A moment bootstrap for the extended Hubbard model on the honeycomb lattice at n = 1

Spin-½ electrons move on an infinite two-dimensional lattice with sites A and B in each cell. Each cell's bonds, with the far end's cell offset in brackets, are A–B, B–A(1,0), B–A(0,1). Each site has three bonds.

  H = Σ_bonds [−t T_ij + V q_i q_j] + Σ_sites (U/2) q_i²,

with T_ij = Σ_σ (c†_iσ c_jσ + h.c.) and q_i = n_i − 1. Here t = 1, V = 1 and U = 4. There is n = 1 electron per site, and e is the ground-state energy per site. Which families of operators raise the lower bound on e most?

Bounds on e are rounded outwards (lower ones down, upper ones up). Gaps and percentages come from the rounded bounds.

For any operators O_a, the matrix ⟨O_a† O_b⟩ is positive semidefinite. The expectation values (moments) of a ground state averaged over the symmetries of H, particle–hole included, obey this. So the least energy of all symmetric moments that do, and that have the given density, is a lower bound, which a sum of squares certifies. Sites are named by position, so B10 is site B of cell (1,0). The equation of motion
  [c↑(A11), H] = −[c↑(B01) + c↑(B10) + c↑(B11)] + 4(n↓(A11) − ½) c↑(A11) + [q(B01) + q(B10) + q(B11)] c↑(A11)
suggests which O to try.

Positive density matrices on single bonds, kept throughout, give e ≥ −2.7604. At that optimum the amplitudes g = ⟨c†_i↑ c_j↑⟩ around a site have Σg² = 3 × 0.4983² ≈ 0.745, above Pauli's limit ⟨n↑⟩(1 − ⟨n↑⟩) = 0.500 × 0.500 ≈ 0.250. Operators are taken from windows: those of radius 0 to 3, counted in bonds, around the sites A00 B00 A01 hold 3, 8, 17 and 28 sites. Taking as O every c_i and c†_i in the largest window gives −1.5504. That optimum has Σg² = 3 × 0.2647² ≈ 0.210. The site is empty, spin up, spin down or doubly occupied with probabilities 0.038, 0.462, 0.462 and 0.038, for which Cauchy–Schwarz allows 0.462(√0.038 + √0.038)² ≈ 0.070, so no state has these moments. Adding b_iσ = (2n_i,−σ − 1)c_iσ gives −1.3616. With windows of radius 0, 1, 2 and 3 this bound is −1.8861, −1.4111, −1.3755 and −1.3616.

Upper bounds come from trial states. Uncorrelated sites, filled at random so as to minimize just the on-site terms, have energy 0. A Hartree–Fock state (local spins up to 0.26, hardly any net spin) gives e ≤ −0.8158. Separate strips holding 11/12 of the bonds, in matrix-product states of bond dimension 120, give e ≤ −0.7961. A gap is the distance from a lower bound to −0.8158, relative to the energy 0.8158 gained over the uncorrelated sites.

Each round now tries every remaining family and keeps the best. One-site operators fill the window of radius 3, and the others that of radius 2, which has 19 bonds. Here a pair i, j is a bond; a triple i, j, k is any three connected sites; l is two bonds from i; S is the spin. Adjoints and all spin components are included. The 4-site ρ is the density matrix of the sites A00 B00 A01 A10. A ground state also has ⟨[H, O]⟩ = 0, which is tried for number-conserving O of low degree whose equation needs no new moments. Trials above a size limit were skipped. Each entry is the rise of the rounded lower bound, in percent of the distance 0.5458 from −1.3616 to the upper bound, and 0 stands for anything under 0.05.
family | new moments at first | round 1 | round 2 | round 3 | round 4 | round 5 | round 6
{n_i, n_i², S_i, c†_i c_j} | 125 | 42.9 | 0 | 0 | 0.2 | 0.2 | kept
{c_i c_i, c_i c_j} | 45 | 0 | 0 | 0 | 0 | 0 | 0
q_i c_j | 62 | 60.5 | kept | kept | kept | kept | kept
S_i c_j | 84 | 26.5 | 3.6 | 4.1 | kept | kept | kept
c†_i c_j c_j | 62 | 3.2 | 2.8 | 1.0 | 1.3 | not tried | not tried
S_i S_j | 41 | 0 | 0 | 0 | 0 | 0 | 0
q_i q_j | 15 | 0 | 0 | 0 | 0 | 0 | 0
q_i q_j c_k | 267 | 0 | 1.7 | 1.1 | not tried | not tried | not tried
q_i c_l | 128 | 0.1 | 3.8 | kept | kept | kept | kept
S_i c_l | 186 | 0.3 | 2.0 | 0.7 | 1.4 | kept | kept
4-site ρ | 105 | 43.9 | 0.7 | 1.2 | 0.4 | 0 | 0.2
⟨[H, O]⟩ = 0 | 0 | no equations | 0 | 0 | 0 | 0 | 0.2
Once q_i c_j is in, the gain from q_i c_l grows from 0.1% to 3.8%. Once q_i c_j is in, the gain from S_i c_l grows from 0.3% to 2.0%. Most of what 4-site ρ offered in round 1 is also supplied by q_i c_j. Most of what {n_i, n_i², S_i, c†_i c_j} offered in round 1 is also supplied by q_i c_j.

In the ladder each row adds to those above it. The last columns are some uncertified means at one optimum. Sums and limits use their unrounded values.
added | moments | largest matrix | seconds for this solve alone | lower bound | gap | q_i² | T_ij | q_i q_j | S_i·S_j | Σg² | its Cauchy–Schwarz limit
bonds only | 7 | 4 | <0.1 | −2.7604 | 238% | 0.458 | 1.993 | −0.458 | −0.406 | 0.745 | 0.248
c_i | 16 | 28 | <0.1 | −1.5504 | 90% | 0.076 | 1.059 | −0.076 | −0.693 | 0.210 | 0.070
b_i | 37 | 56 | <0.1 | −1.3616 | 67% | 0.408 | 1.044 | −0.408 | −0.278 | 0.204 | 0.242
q_i c_j | 99 | 94 | 0.2 | −1.0315 | 26% | 0.306 | 0.946 | −0.150 | −0.312 | 0.168 | 0.212
q_i c_l | 284 | 156 | 0.8 | −1.0110 | 24% | 0.294 | 0.944 | −0.122 | −0.335 | 0.167 | 0.208
S_i c_j | 457 | 194 | 1 | −0.9888 | 21% | 0.324 | 0.952 | −0.139 | −0.191 | 0.170 | 0.219
S_i c_l | 891 | 256 | 5 | −0.9813 | 20% | 0.333 | 0.953 | −0.145 | −0.179 | 0.170 | 0.222
{n_i, n_i², S_i, c†_i c_j} | 1003 | 256 | 6 | −0.9803 | 20% | 0.334 | 0.954 | −0.144 | −0.178 | 0.171 | 0.222
⟨[H, O]⟩ = 0 | 1003 | 256 | 7 | −0.9791 | 20% | 0.340 | 0.964 | −0.141 | −0.176 | 0.174 | 0.224
all the others at once | 2290 | 381 | 34 | −0.9703 | 19% | 0.331 | 0.960 | −0.128 | −0.183 | 0.173 | 0.221
A spin with three neighbours has Σ_j S_i·S_j ≥ −1.25. In the row 'q_i c_l', a site holds a spin with probability 0.706, which allows −0.883, yet the sum is −1.004. The later rows respect this to 0.01.

From the bound −0.9791 after round 6, leaving out c_i costs 0.1164; b_i costs 0.0711; q_i c_j costs 0.0497; S_i c_j costs 0.0271; q_i c_l costs 0.0162; S_i c_l costs 0.0080; {n_i, n_i², S_i, c†_i c_j} costs 0.0022; ⟨[H, O]⟩ = 0 costs 0.0012.

The gap 0.1545 of the best bound splits among the terms of H by the difference of their uncertified means:
term | coefficient per site | mean in the bound | in the best trial state | part of the gap
q_i² | 2 | 0.331 | 0.364 | 0.066
T_ij | −1.5 | 0.960 | 0.923 | 0.056
q_i q_j | 1.5 | −0.128 | −0.106 | 0.033

Result: −0.9703 ≤ e ≤ −0.8158, a gap of 19%.